Quantum Max Cut on a graph with 7 vertices and 12 edges

On 7 qubits, hᵢⱼ = (1 − SWAPᵢⱼ)/2 projects on a singlet. Bound the top eigenvalue λ of Σ hᵢⱼ over the 12 edges 1–2, 1–5, 2–3, 2–5, 2–7, 3–4, 3–6, 4–5, 4–7, 5–6, 5–7, 6–7.

Bounds are rounded outwards (lower ones down, upper ones up). Percentages come from the printed bounds, and the share of λ that the matching achieves is rounded down.

Any state's score bounds λ from below. A maximum cut, {1,3,5,7} | {2,4,6}, misses 1–5, 5–7, and scores 10/2 as a product state. Singlets on the matching 2–7, 3–6, 4–5 leave 1/4 on the other edges, and score 3 + 9/4 = 5.25.

From above, a star of d edges has Σh ≤ (d+1)/2, so the positive parts of 2⟨h⟩ − 1 form a fractional matching. Its dual, yᵢ + yⱼ ≥ 1 with y = 1/2 on every vertex, gives λ ≤ (12 + 3.5)/2 = 7.75.

Squares of Hermitian operators are nonnegative, and expand by h² = h and {hᵢⱼ, hᵢₖ} = (hᵢⱼ + hᵢₖ − hⱼₖ)/2. Images are under (4 6).
  (5 − 2(h₁₂ + h₂₃) − h₂₅ − 3h₂₇)² = 25 − 10(h₁₂ + h₂₃) − 5.5h₂₅ − 13.5h₂₇ − 2h₁₃ − (h₁₅ + h₃₅) − 3(h₁₇ + h₃₇) − 1.5h₅₇, weight 3
  (2 − (h₂₃ + h₃₄ + h₃₆))² = 4 − 2(h₂₃ + h₃₄ + h₃₆) − 0.5(h₂₄ + h₂₆ + h₄₆), weight 27
  (2 − (h₃₄ + h₄₅ + h₄₇))² = 4 − 2(h₃₄ + h₄₅ + h₄₇) − 0.5(h₃₅ + h₃₇ + h₅₇), weight 15, 2 images
  (2 − (h₁₅ + h₄₅ + h₅₆))² = 4 − 2(h₁₅ + h₄₅ + h₅₆) − 0.5(h₁₄ + h₁₆ + h₄₆), weight 14
  (2 − (h₂₇ + h₄₇ + h₅₇ + h₆₇))² = 4 − 1.5(h₂₇ + h₄₇ + h₅₇ + h₆₇) − 0.5(h₂₄ + h₂₅ + h₂₆ + h₄₅ + h₄₆ + h₅₆), weight 28
  (3 − 2(h₁₂ + h₁₅ + h₂₅))² = 9 − 6(h₁₂ + h₁₅ + h₂₅), weight 9
  (3 − 2(h₄₅ + h₄₇ + h₅₇))² = 9 − 6(h₄₅ + h₄₇ + h₅₇), weight 2, 2 images
The weighted sum is ≥ 0, with constant 3×25 + 27×4 + 2×15×4 + 14×4 + 28×4 + 9×9 + 2×2×9 = 588. Dropping non-edges, each coefficient of −h should reach 84:
  1–2: 3×10 + 9×6 = 84
  1–5: 3×1 + 14×2 + 9×6 = 85
  2–3: 3×10 + 27×2 = 84
  2–5: 3×5.5 + 28×0.5 + 9×6 = 84.5
  2–7: 3×13.5 + 28×1.5 = 82.5, short by 1.5
  3–4, 3–6: 27×2 + 15×2 = 84
  4–5, 5–6: 15×2 + 14×2 + 28×0.5 + 2×6 = 84
  4–7, 6–7: 15×2 + 28×1.5 + 2×6 = 84
  5–7: 3×1.5 + 2×15×0.5 + 28×1.5 + 2×2×6 = 85.5
Since h ≤ 1, λ ≤ (588 + 1.5)/84 < 7.0179.

Diagonalization certifies 6.61800 ≤ λ ≤ 6.61801. Measured from the lower end, the stars are 17% off and these squares 6.0%. At level k of a hierarchy, a semidefinite program finds the best sum of squares of degree-k polynomials in Paulis or swaps:
  Pauli level 1 (16 moments): λ ≤ 9.3146, 41% off
  swap level 1 (81 moments): λ ≤ 6.6717, 0.81% off
  Pauli level 2 (81 moments): λ ≤ 6.6237, 0.086% off
  swap level 2 (141 moments, 0.7 s): λ ≤ 6.61801, <0.001% off

Uncertified ⟨h⟩ at swap level 1 (in brackets, the top eigenstate), for one edge of each symmetry class: 0.43 (0.33) on 1–2, 0.49 (0.46) on 1–5, 0.64 (0.67) on 2–3, 0.47 (0.54) on 2–5, 0.69 (0.70) on 2–7, 0.67 (0.65) on 3–4, 0.64 (0.65) on 4–5, 0.62 (0.62) on 4–7, 0.10 (0.07) on 5–7. The relaxation puts 7.631 on the 21 pairs within {1…7}, where a total spin ≥ 1/2 allows (7 − 1)(7 + 3)/8 = 7.5. That constraint alone gives 6.6258, closing 85% of the gap.

Total spin 7/2 scores 0. For each lower total spin S, the top eigenvalue, and its bound from swap level 1 with ⟨hS²⟩ = S(S+1)⟨h⟩ imposed:
  S = 5/2, irrep [6,1], dimension 7 − 1 = 6: x/2 ≈ 3.243, where x⁴ − 17x³ + 101x² − 243x + 196 = 0; bound 3.244
  S = 3/2, irrep [5,2], dimension 21 − 7 = 14: 5.441; bound 5.454
  S = 1/2, irrep [4,3], dimension 35 − 21 = 14: 6.618; bound 6.625
Only S = 1/2 has a bound reaching λ.

By the printed squares alone, the matching achieves 5.25/7.0179 ≥ 74.8% of λ.